Order of two Bloch levels at Γ in a simple cubic lattice with space group P4₁32

A particle in the infinite continuum has H = −∇² + V, with

V = −0.1 C₁ + 0.4 C₂ + 0.1 C₃
C₁ = sin(x + y) + sin(x − y) + cyclic
C₂ = cos x cos y cos z − sin x sin y sin z
C₃ = sin 2x cos y sin z + cyclic

Lengths are in units of a/2π and energies of (2πħ/a)²/2m, for a cube of side a. Reciprocal vectors G = (h, j, l) have integer entries, and |G|² = h² + j² + l².

At Bloch vector k = (0, 0, 0), sector A is odd under (x, y, z) → (−x, y + π, −z + π) and (−y + π/2, x + 3π/2, z + π/2). Sector B is odd under (−x + 3π/2, −z + 3π/2, −y + 3π/2) and (−x, y + π, −z + π). Bound their lowest levels, E_A and E_B, and Δ = E_B − E_A. “+ cyclic” adds the two images, under x → y → z → x, of all the terms before it in its sum.

Bounds are rounded outwards (lower ones down, upper ones up). Percentages, and bounds on Δ for this V, come from the printed numbers.

Term by term V ≥ −(0.1×6 + 0.4×2 + 0.1×3) = −1.7, and subdividing the cell proves V ≥ v = −0.469.

Sector A has symmetrized waves of kinetic energy 1, 2, 2, …, of which 20 are needed.

function | kinetic energy t | mean square
f₁ = sin x − cos y | 1 | 1
f₂ = cos x sin y | 2 | 1/4
f₃ = cos x cos z + sin y sin z | 2 | 1/2
f₄ = cos x cos y sin z − sin x sin y cos z | 3 | 1/4
f₅ = sin 2z | 4 | 1/2
f₆ = cos 2x cos y + sin x cos 2y | 5 | 1/2
f₇ = sin 2x sin z − sin 2y cos z | 5 | 1/2
f₈ = sin x cos 2z + cos y cos 2z | 5 | 1/2
f₉ = cos 2x sin y sin z − cos x cos 2y cos z | 6 | 1/4
f₁₀ = sin 2x cos y cos z + sin x sin 2y sin z | 6 | 1/4
f₁₁ = sin x cos y sin 2z | 6 | 1/8
f₁₂ = sin 2x sin 2y | 8 | 1/4
f₁₃ = cos 2x sin 2z − cos 2y sin 2z | 8 | 1/2
f₁₄ = cos 2x sin 2y cos z + sin 2x cos 2y sin z | 9 | 1/4
f₁₅ = cos 2x cos y cos 2z − sin x cos 2y cos 2z | 9 | 1/4
f₁₆ = sin 2x sin y sin 2z − cos x sin 2y sin 2z | 9 | 1/4
f₁₇ = cos x cos 3z − sin y sin 3z | 10 | 1/2
f₁₈ = cos 3x cos y sin z + sin x sin 3y cos z | 11 | 1/4
f₁₉ = sin 3x cos y sin 2z − sin x cos 3y sin 2z | 14 | 1/4
f₂₀ = cos 2x sin y sin 3z + cos x cos 2y cos 3z | 14 | 1/4

C₁f₁ = −f₁ − 2 f₄ − f₆ + f₇
C₂f₁ = −(1/2) f₃ + (1/2) f₉ + (1/2) f₁₀
C₃f₁ = (1/2) f₄ − (1/2) f₇ − (1/2) f₁₄ + (1/2) f₁₆ − (1/2) f₁₈
Vf₁ = 0.1 f₁ − 0.2 f₃ + 0.25 f₄ + 0.1 f₆ − 0.15 f₇ + 0.2 f₉ + 0.2 f₁₀ − 0.05 f₁₄ + 0.05 f₁₆ − 0.05 f₁₈
C₁f₃ = 2 f₂ + f₅ + f₁₀ + (1/2) f₁₃
C₂f₃ = −(1/4) f₁ + (1/4) f₆ + (1/4) f₈ + (1/4) f₁₅ − (1/4) f₁₆
C₃f₃ = (1/4) f₃ + (1/4) f₉ + (1/2) f₁₁ + (1/2) f₁₂ − (1/4) f₁₇ + (1/4) f₁₉ + (1/4) f₂₀
Vf₃ = −0.1 f₁ − 0.2 f₂ + 0.025 f₃ − 0.1 f₅ + 0.1 f₆ + 0.1 f₈ + 0.025 f₉ − 0.1 f₁₀ + 0.05 f₁₁ + 0.05 f₁₂ − 0.05 f₁₃ + 0.1 f₁₅ − 0.1 f₁₆ − 0.025 f₁₇ + 0.025 f₁₉ + 0.025 f₂₀

So f₁ has energy θ = 1 + 0.1 = 1.1, and squared couplings (after normalization) w₃ = 0.2²/2 = 0.02, w₄ = 0.25²/4 = 0.015625, w₆ = 0.1²/2 = 0.005, w₇ = 0.15²/2 = 0.01125, w₉ = 0.2²/4 = 0.01, w₁₀ = 0.2²/4 = 0.01, w₁₄ = 0.05²/4 = 0.000625, w₁₆ = 0.05²/4 = 0.000625 and w₁₈ = 0.05²/4 = 0.000625. Orthogonal to f₁ and f₃, H ≥ t + v ≥ 2 − 0.469 = 1.531. So E = 1.0578 is a lower bound if the Schur complement of H − E on f₁ and f₃ is nonnegative. Each other function lowers that by at most the product of its couplings over t + v − E, which leaves [[a, b], [b, c]], with
a = 0.0422 − 0.015625/1.4732 − 0.01625/3.4732 − 0.02/4.4732 − 0.00125/7.4732 − 0.000625/9.4732 ≥ 0.02221
c = 0.4836 − 0.01/0.4732 − 0.005/2.4732 − 0.01/3.4732 − (19/6400)/4.4732 − 0.001875/6.4732 − 0.005/7.4732 − 0.0003125/8.4732 − 0.0003125/12.4732 ≥ 0.45588
|b| = |−0.1 − 0.005/3.4732 + 0.00375/4.4732 + 0.00125/7.4732| ≤ 0.10044
As a > 0 and ac ≥ b², E_A ≥ 1.0578. From above, f₁ + u f₃ has energy (1.1 − 0.2 u + 1.0125 u²)/(1 + 0.5 u²), and u = 0.21 gives E_A ≤ 1.0789.

Sector B starts at t = 1, 2, 3, …, of which 18 are needed.

function | t | mean square
g₁ = sin y + cos z | 1 | 1
g₂ = cos x cos y − sin x sin z | 2 | 1/2
g₃ = cos x sin y sin z + sin x cos y cos z | 3 | 1/4
g₄ = cos 2x sin y − cos 2x cos z | 5 | 1/2
g₅ = sin x sin 2y + cos x sin 2z | 5 | 1/2
g₆ = cos 2y cos z − sin y cos 2z | 5 | 1/2
g₇ = cos 2x cos y sin z | 6 | 1/8
g₈ = sin x cos 2y sin z + cos x cos y cos 2z | 6 | 1/4
g₉ = cos x sin 2y cos z − sin x sin y sin 2z | 6 | 1/4
g₁₀ = sin 2x cos 2y + sin 2x cos 2z | 8 | 1/2
g₁₁ = cos 2x cos 2y cos z + cos 2x sin y cos 2z | 9 | 1/4
g₁₂ = sin 2x sin 2y sin z + sin 2x cos y sin 2z | 9 | 1/4
g₁₃ = cos x cos 2y sin 2z − sin x sin 2y cos 2z | 9 | 1/4
g₁₄ = cos 3x cos y + sin 3x sin z | 10 | 1/2
g₁₅ = sin x cos 3y cos z − cos x sin y sin 3z | 11 | 1/4
g₁₆ = cos 2x sin 2y sin 2z | 12 | 1/8
g₁₇ = sin 3x cos 2y sin z − cos 3x cos y cos 2z | 14 | 1/4
g₁₈ = sin 2x sin 3y cos z + sin 2x sin y cos 3z | 14 | 1/4

C₁g₁ = g₁ + 2 g₃ + g₅ − g₆
C₂g₁ = (1/2) g₂ + (1/2) g₈ + (1/2) g₉
C₃g₁ = (1/2) g₃ + (1/2) g₅ + (1/2) g₁₂ − (1/2) g₁₃ − (1/2) g₁₅
Vg₁ = −0.1 g₁ + 0.2 g₂ − 0.15 g₃ − 0.05 g₅ + 0.1 g₆ + 0.2 g₈ + 0.2 g₉ + 0.05 g₁₂ − 0.05 g₁₃ − 0.05 g₁₅
C₁g₂ = 2 g₇ + g₉ + (1/2) g₁₀
C₂g₂ = (1/4) g₁ − (1/4) g₄ + (1/4) g₆ + (1/4) g₁₁ − (1/4) g₁₂
C₃g₂ = −(1/4) g₂ + (1/4) g₈ + (1/4) g₁₄ + (1/2) g₁₆ + (1/4) g₁₇ + (1/4) g₁₈
Vg₂ = 0.1 g₁ − 0.025 g₂ − 0.1 g₄ + 0.1 g₆ − 0.2 g₇ + 0.025 g₈ − 0.1 g₉ − 0.05 g₁₀ + 0.1 g₁₁ − 0.1 g₁₂ + 0.025 g₁₄ + 0.05 g₁₆ + 0.025 g₁₇ + 0.025 g₁₈

Here θ = 1 − 0.1 = 0.9, and w₂ = 0.2²/2 = 0.02, w₃ = 0.15²/4 = 0.005625, w₅ = 0.05²/2 = 0.00125, w₆ = 0.1²/2 = 0.005, w₈ = 0.2²/4 = 0.01, w₉ = 0.2²/4 = 0.01, w₁₂ = 0.05²/4 = 0.000625, w₁₃ = 0.05²/4 = 0.000625 and w₁₅ = 0.05²/4 = 0.000625. Keeping g₁ and g₂, with E = 0.8722 below 3 − 0.469:
a = 0.0278 − 0.005625/1.6588 − 0.00625/3.6588 − 0.02/4.6588 − 0.00125/7.6588 − 0.000625/9.6588 ≥ 0.01817
c = 0.5514 − 0.01/3.6588 − (49/6400)/4.6588 − 0.00125/6.6588 − 0.005/7.6588 − 0.0003125/8.6588 − 0.0003125/10.6588 − 0.0003125/12.6588 ≥ 0.54609
|b| = |0.1 − 0.005/3.6588 + 0.00375/4.6588 + 0.00125/7.6588| ≤ 0.09961
As a > 0 and ac ≥ b², E_B ≥ 0.8722. From above, g₁ + u g₂ has energy (0.9 + 0.2 u + 0.9875 u²)/(1 + 0.5 u²), and u = −0.18 gives E_B ≤ 0.8818.

So far −0.2067 ≤ Δ ≤ −0.176, which already puts B lower. Now let P project on a sector's n functions of least kinetic energy, listed above or not. Ritz's upper bound ignores the rest. Schur's lower bound keeps the couplings to them, but lowers V to −0.469 among them. Aronszajn's lowers W = V + 0.469 ≥ 0 to WP(PWP)⁻¹PW, and also bounds the second level, which Temple's inequality needs.

sector | n | Ritz (upper) | Schur | Aronszajn | Temple | (upper − best lower)/splitting | time
A | 1 | 1.100 | 1.039 | 1.044 | 0.928 | 30% | 4 ms
A | 3 | 1.079 | 1.058 | 1.059 | 1.010 | 11% | 4 ms
A | 8 | 1.0657 | 1.0615 | 1.0615 | 1.0423 | 2.2% | 4 ms
A | 20 | 1.061991 | 1.061933 | 1.061934 | 1.061298 | 0.030% | 6 ms
A | 44 | 1.06193664 | 1.06193650 | 1.06193650 | 1.06193347 | 7.4×10⁻⁵% | 10 ms
B | 1 | 0.900 | 0.860 | 0.864 | 0.824 | 19% | 6 ms
B | 3 | 0.8791 | 0.8730 | 0.8731 | 0.8536 | 3.2% | 4 ms
B | 9 | 0.87383 | 0.87353 | 0.87353 | 0.87170 | 0.16% | 5 ms
B | 20 | 0.8735526 | 0.8735495 | 0.8735495 | 0.8735161 | 0.0016% | 8 ms

Hence −0.18838714 ≤ Δ ≤ −0.18838390, and B is lower. Among all the levels at this k (uncertified), E_A is shared by bands 5 to 7 and E_B is shared by bands 2 to 4.

First-order perturbation theory gives Δ = −0.2. Second order gives 1.1 − 0.02/1 − 0.015625/2 − 0.01625/4 − 0.02/5 − 0.00125/8 − 0.000625/10 ≈ 1.0639 for A, which is provably too high, by about 1.0% of |Δ|. For B it gives 0.9 − 0.02/1 − 0.005625/2 − 0.00625/4 − 0.02/5 − 0.00125/8 − 0.000625/10 ≈ 0.8714, which is provably too low, by about 1.1% of |Δ|.

By Hellmann–Feynman, ⟨C⟩ is a level's slope in that term's amplitude. The means in the converged states are uncertified, and the last column is proved.

term | mean in f₁ | in state A | in g₁ | in state B | Δ without the term
C₁ | −1 | −0.77 | 1 | 1.09 | [−0.000881, −0.000880]
C₂ | 0 | −0.13 | 0 | −0.11 | [−0.193, −0.192]
C₃ | 0 | −0.05 | 0 | 0.02 | [−0.195, −0.194]